Necessary and sufficient conditions for the tail 1/r³ with interior 1 to bind

In the continuum in three dimensions, H = −∇² − g v(r) (ħ = 1, mass ½), with v(r) = 1 for r < 1 and v(r) = 1/r³ beyond. For angular momenta ℓ = 0, 1, 2, 4, 5, 6 and 12, bound the coupling at which the first bound state appears.

Bounds and their coefficients are rounded outwards (lower bounds down, sufficient couplings up). The table of lower bounds and the errors come from the printed numbers.

With t = ln r and λ = ℓ + ½, a sector binds exactly when some w(t), which stands for √r times the radial function, has ∫(w′² + λ²w²) dt < g∫q w² dt, where q = r²v. Hölder's inequality and the sharp Sobolev inequality on the line then require g^p I(p) ≥ C(2λ)^(2p−1), with I(p) = ∫q^p dt and C = p^p Γ(p)²/((p − 1)^(p−1) Γ(2p)) (Glaser–Martin–Grosse–Thirring). p = 1 is Bargmann's condition.

I(1) = ∫₀¹ r dr + ∫₁^∞ dr/r² = 1/2 + 1 = 3/2 = 1.5, so g ≥ 4λ/3
I(5/4) ≈ 1.20000, so g ≥ 2.2285λ^(6/5)
I(3/2) ≈ 1.00000, so g ≥ 2.5537λ^(4/3)
I(2) = ∫₀¹ r³ dr + ∫₁^∞ dr/r³ = 1/4 + 1/2 = 3/4 = 0.75, so g ≥ 8λ^(3/2)/3
I(3) = ∫₀¹ r⁵ dr + ∫₁^∞ dr/r⁴ = 1/6 + 1/3 = 1/2 = 0.5, so g ≥ 2.4328λ^(5/3)
I(4) = ∫₀¹ r⁷ dr + ∫₁^∞ dr/r⁵ = 1/8 + 1/4 = 3/8 = 0.375, so g ≥ 2.1927λ^(7/4)
I(6) = ∫₀¹ r¹¹ dr + ∫₁^∞ dr/r⁷ = 1/12 + 1/6 = 1/4 = 0.25, so g ≥ 1.8797λ^(11/6)
p → ∞ is Hardy's bound. q peaks at r = 1, and q ≤ 1 gives g ≥ λ².

The resulting lower bounds on g are:
ℓ | p = 1 | 5/4 | 3/2 | 2 | 3 | 4 | 6 | ∞
0 | 0.666 | 0.970 | 1.013 | 0.942 | 0.766 | 0.651 | 0.527 | 0.250
1 | 2.00 | 3.62 | 4.38 | 4.89 | 4.78 | 4.45 | 3.95 | 2.25
2 | 3.33 | 6.69 | 8.66 | 10.54 | 11.20 | 10.89 | 10.0 | 6.25
4 | 6.00 | 13.5 | 18.9 | 25.4 | 29.83 | 30.48 | 29.6 | 20.2
5 | 7.33 | 17.2 | 24.7 | 34.3 | 41.6 | 43.31 | 42.7 | 30.2
6 | 8.66 | 21.0 | 30.9 | 44.1 | 55.0 | 58.0 | 58.13 | 42.2
12 | 16.6 | 46.1 | 74.0 | 117 | 163 | 182 | 192.7 | 156

As v never rises, the s wave also needs √g ∫√v dr ≥ π/2 (Calogero–Cohn), and ∫√v dr ≈ 3.00000 gives g ≥ 0.27.

Any trial w gives a sufficient coupling, the left side's integral over the right's. Calogero's has a kink at r = R, and the Sobolev optimizers are smooth.
ℓ = 0: √min(r/R, R/r) with R = 1.2 gives 1/0.84638, or 1.19. √sech(ln(r/1.3)) gives (3π/8)/1.14493, or 1.0290.
ℓ = 1: min(r/R, R/r)^(3/2) with R = 1.1 gives 3/0.45642, or 6.58. sech(3 ln(r/1.2)/2) gives 4/0.794679, or 5.034.
ℓ = 2: min(r/R, R/r)^(5/2) with R = 1.1 gives 5/0.31226, or 16.1. sech²(5 ln(r/1.2)/4) gives 8/0.701018, or 11.412.
ℓ = 4: min(r/R, R/r)^(9/2) with R = 1 gives 9/0.19091, or 47.2. sech³(3 ln(r/1.1)/2) gives (576/35)/0.532392, or 30.912.
ℓ = 5: min(r/R, R/r)^(11/2) with R = 1 gives 11/0.16026, or 68.7. sech³(11 ln(r/1.1)/6) gives (704/35)/0.457279, or 43.99.
ℓ = 6: min(r/R, R/r)^(13/2) with R = 1 gives 13/0.13810, or 94.2. sech³(13 ln(r/1.1)/6) gives (832/35)/0.400227, or 59.40.
ℓ = 12: min(r/R, R/r)^(25/2) with R = 1 gives 25/0.075499, or 332. sech⁸(25 ln(r/1.1)/16) gives (163840/2431)/0.342762, or 196.7.

A validated node count gives the true thresholds, and relative errors are measured from the middle of its interval. The table has them for the better upper bound and for the best finite p above. Its last columns share out the latter's loss, unless that is negligible, between the two inequalities, in the true state (uncertified).
ℓ | between | upper bound's error | p | its error | Hölder's share | Sobolev's
0 | 1.02626 and 1.02627 | 0.27% | 3/2 | 1.3% | 83% | 17%
1 | 5.0061 and 5.0062 | 0.56% | 2 | 2.3% | 80% | 20%
2 | 11.3564 and 11.3565 | 0.49% | 3 | 1.4% | 80% | 20%
4 | 30.8244 and 30.8245 | 0.28% | 4 | 1.1% | 81% | 19%
5 | 43.859 and 43.860 | 0.30% | 4 | 1.3% | 80% | 20%
6 | 59.062 and 59.063 | 0.57% | 6 | 1.6% | 74% | 26%
12 | 195.06 and 195.07 | 0.84% | 6 | 1.2% | 78% | 22%